The order of the low levels of BeLiHe⁷⁺ (line with spacings R and 3R/2, R = 0.8 bohr)

Two electrons move in the continuum around fixed nuclei: Li, He and Be lie on a line in that order, with spacings R and 3R/2, where R = 0.8. In atomic units Ĥ = h₁ + h₂ + 1/r₁₂, with h = −∇²/2 − 3/r_Li − 2/r_He − 4/r_Be. Energies omit the nuclear repulsion, 6/0.8 + 8/1.2 + 12/2 ≈ 20.167. The point group is C∞v, of whose rotations about the z axis only multiples of 45° are used to sort the states. Levels are numbered 1¹Σ⁺, 2¹Σ⁺, … in each sector. How much of their order can be proved?

Bounds are rounded outwards (lower ones down, upper ones up). Gaps come from the printed numbers.

The states of h below −1.96 are counted by the eigenvalues above 1 of its Birman–Schwinger kernel. Expanding that in 1950 Sturmians, with a bound on the rest, shows that eigenvalue number 29 is at most 0.98, so there are only 28: 10×σ + 5×π + 3×δ + φ. Gaussian orbitals |i⟩ approximate those, and 5×σ + 3×π + δ more allow for correlation. Bounds on their residuals prove h ≥ Σ eᵢ|i⟩⟨i| − 1.96(1 − P), where P projects on all 41. These are the main ones used below, with their radius about the centre of charge, their mean inverse distance from each kind of centre (which shows where they sit) and their e:

orbital | √⟨r²⟩ | ⟨1/r_Li⟩ | ⟨1/r_He⟩ | ⟨1/r_Be⟩ | e
1σ | 0.986 | 0.53 | 0.90 | 3.89 | −11.234
2σ | 0.970 | 2.51 | 1.84 | 0.69 | −9.520
3σ | 0.958 | 1.76 | 1.85 | 0.97 | −6.941
1π | 1.19 | 0.77 | 1.01 | 0.88 | −5.269
4σ | 1.6 | 0.63 | 0.87 | 0.87 | −4.363

Without repulsion a configuration has its bare energy, the sum of its e. A state with an electron outside P is only known to lie above −11.234 − 1.96 = −13.194, a ceiling on every bound from these orbitals. Bazley's projection restores part of the repulsion: by Cauchy–Schwarz, 1/r₁₂ is at least the operator that is (Q r₁₂ Q)⁻¹ on a set Q of configurations and 0 elsewhere, so that replacement lowers every level. Here Q holds all 1681 products, and the true Ĥ in the same space gives upper bounds (42 s). Each gap is relative to the level's distance below the one-electron ion at −11.233.

level | leading configuration (uncertified) | its bare energy | lower | upper | gap
1¹Σ⁺ | (1σ)² 61% | −11.234 − 11.234 = −22.468 | −20.536 | −20.422 | 1.2%
1³Σ⁺ | 1σ 2σ over 99% | −11.234 − 9.520 = −20.754 | −20.140 | −20.131 | 0.10%
2¹Σ⁺ | 1σ 2σ 60% | −11.234 − 9.520 = −20.754 | −19.947 | −19.838 | 1.3%
3¹Σ⁺ | (2σ)² 97% | −9.520 − 9.520 = −19.040 | −17.544 | −17.447 | 1.6%
2³Σ⁺ | 1σ 3σ 99% | −11.234 − 6.941 = −18.175 | −17.387 | −17.371 | 0.26%
4¹Σ⁺ | 1σ 3σ 96% | −11.234 − 6.941 = −18.175 | −17.241 | −17.182 | 0.99%
1³Π | 1σ 1π 95% | −11.234 − 5.269 = −16.503 | −15.743 | −15.731 | 0.27%
1¹Π | 1σ 1π 92% | −11.234 − 5.269 = −16.503 | −15.705 | −15.685 | 0.45%
3³Σ⁺ | 2σ 3σ 99% | −9.520 − 6.941 = −16.461 | −15.527 | −15.504 | 0.54%
5¹Σ⁺ | 1σ 4σ 56% | −11.234 − 4.363 = −15.597 | −15.010 | −14.915 | 2.6%
4³Σ⁺ | 1σ 4σ 90% | −11.234 − 4.363 = −15.597 | −14.950 | −14.939 | 0.30%

The same calculation puts every other level at −14.906 or above, so exactly 5·1 + 1·2 + 4·3 + 1·6 = 25 states lie lower, counting each level's spin and spatial degeneracy. The proved order is 1¹Σ⁺ < 1³Σ⁺ < 2¹Σ⁺ < 3¹Σ⁺ < 2³Σ⁺ < 4¹Σ⁺ < 1³Π < 1¹Π < 3³Σ⁺ < {5¹Σ⁺, 4³Σ⁺}, with overlapping enclosures in braces.

Separate Temple–Lehmann bounds with correlated Gaussians narrow 1¹Σ⁺ to [−20.42889, −20.42800], 1³Σ⁺ to [−20.132389, −20.132275], 2¹Σ⁺ to [−19.8469, −19.8455], 3¹Σ⁺ to [−17.4577, −17.4539], 4¹Σ⁺ to [−17.1924, −17.1881] and 1³Π to [−15.73424, −15.73259].

Where one configuration makes up at least half of both a triplet and a singlet of the same symmetry, the best of these enclosures test Hund's rule. The means are those of the pure configuration in each spin:

configuration | levels | ⟨r₁₂⟩ | ⟨1/r₁₂⟩ | singlet − triplet | lower level
1σ 2σ | 1³Σ⁺, 2¹Σ⁺ | 1.74, 1.68 | 0.628, 0.735 | [0.285375, 0.286889] | triplet
1σ 3σ | 2³Σ⁺, 4¹Σ⁺ | 1.49, 1.43 | 0.811, 1.00 | [0.1786, 0.1989] | triplet
1σ 1π | 1³Π, 1¹Π | 1.43, 1.38 | 0.831, 0.930 | [0.02759, 0.04924] | triplet
1σ 4σ | 4³Σ⁺, 5¹Σ⁺ | 1.65, 1.64 | 0.718, 0.826 | [−0.071, 0.035] | undecided